Casimir inequalities for the spin-(3/2, 3/2, ½, ½) Heisenberg ladder with columnar dimerization

Each cell n ∈ ℤ has spins aₙ, bₙ, cₙ and dₙ of lengths 3/2, 3/2, ½ and ½ (ħ = 1), and

H = Σₙ [4 (aₙ·cₙ + bₙ·dₙ) + cₙ·aₙ₊₁ + dₙ·bₙ₊₁ + 2 (aₙ·bₙ + cₙ·dₙ)].

Bound the ground-state energy per cell, e, in exact rationals by adding angular momenta.

Bounds and percentage ranges are rounded outwards (lower ends down, upper ends up). The gap and percentages come from the printed bounds.

Averaged over n, let x = ⟨aₙ·cₙ + bₙ·dₙ⟩/2, y = ⟨cₙ·aₙ₊₁ + dₙ·bₙ₊₁⟩/2, z = ⟨aₙ·bₙ⟩ and u = ⟨cₙ·dₙ⟩, so that e = 8x + 2y + 2z + 2u. A block here is two groups of spins, with one coupling inside each and one between them. The pairs in a group of total length A add up to [A(A + 1) − Σs(s + 1)]/2, and groups of lengths A ≥ B have a scalar product in [−B(A + 1), AB]. A block's lowest level, averaged over its images under the lattice's symmetries, is a linear inequality on the means, and a linear program combines these.

Single bonds give x ≥ −5/4, y ≥ −5/4, z ≥ −15/4 and u ≥ −3/4, so e ≥ −10 − 5/2 − 15/2 − 3/2 = −43/2 = −21.5.

Blocks of three spins:
- c₁·(a₁ + a₂) ≥ −½×(3 + 1), so x + y ≥ −2 (the last optimum had −5/2).
- a₁·(b₁ + c₁) ≥ −3/2×(2 + 1), so x + z ≥ −9/2 (was −5).
- d₁·(b₁ + c₁) ≥ −½×(2 + 1), so x + u ≥ −3/2 (was −2).
Then e = 2x + 2(x + y) + 2(x + z) + 2(x + u) ≥ −5/2 − 4 − 9 − 3 = −37/2 = −18.5. An optimal point is x = −5/4, y = −3/4, z = −13/4, u = −1/4. Such blocks of four, five or six gain nothing in x, y, z and u alone.

All two-group blocks of up to six among seven consecutive spins (ordered a₁, b₁, c₁, d₁, a₂, …), with 14 unknowns, stay at −37/2.

From above, take products of blocks in which two groups at full length are coupled to their least total spin. The projection theorem gives the moments, and a bond between blocks has their product. Periods of 1 and 2 cells were searched.
- Single spins, repeated every cell: point a₁, d₁ up and b₁, c₁ down. Then x = −3/4, y = −3/4, z = −9/4 and u = −1/4, so e ≤ −25/2 = −12.5.
- Pairs, repeated every cell: couple a₁ with c₁ to total spin 1, pointing up, so that ⟨a₁·c₁⟩ = −5/4, ⟨aᶻ₁⟩ = 5/4 and ⟨cᶻ₁⟩ = −1/4; likewise b₁ with d₁, pointing down. Then x = −5/4, y = −5/16, z = −25/16 and u = −1/16, so e ≤ −111/8 = −13.875.
- Up to five spins, repeated every cell: couple a₁ + d₁ (spin 2) with b₁ + c₁ (spin 2) to a singlet, so that, for example, ⟨a₁·b₁⟩ = −27/8, ⟨a₁·c₁⟩ = −9/8 and ⟨c₁·d₁⟩ = −3/8. Then x = −9/8, y = 0, z = −27/8 and u = −3/8, so e ≤ −33/2 = −16.5.

Numerically, weighted clusters of 9 spins certify e ≥ −17.236 (0.1 s for the best cluster tried), and a matrix-product state of bond dimension 32 certifies e ≤ −17.100 (0.7 s). The gap between the rational bounds −37/2 and −33/2 is 2.00, about 12% of |e| ≈ 17.100. By the numerical bounds, the rational lower bound's own error is 63 to 70% of that gap.

The matrix-product state has x = −1.1865, y = −0.3564, z = −3.1957 and u = −0.2521 (uncertified). Its excess over −37/2 is the sum of each inequality's slack times its multiplier:

inequality | slack | multiplier | product
x ≥ −5/4 | 0.0635 | 2 | 0.1270
x + y ≥ −2 | 0.4571 | 2 | 0.9142
x + z ≥ −9/2 | 0.1178 | 2 | 0.2356
x + u ≥ −3/2 | 0.0614 | 2 | 0.1228

These products, from the rounded means, add up to 1.3996.

With coupling J on the z and u bonds, e = 8x + 2y + Jz + Ju. Other blocks then matter too:
- c₁·(a₁ + d₁ + a₂) ≥ −½×(7/2 + 1), so x + y + u ≥ −9/4.

J | optimal x, y, z, u | e ≥
0 to 4 | −5/4, −3/4, −13/4, −1/4 | −23/2 − (7/2)J
4 to 16 | −3/4, −3/4, −15/4, −3/4 | −15/2 − (9/2)J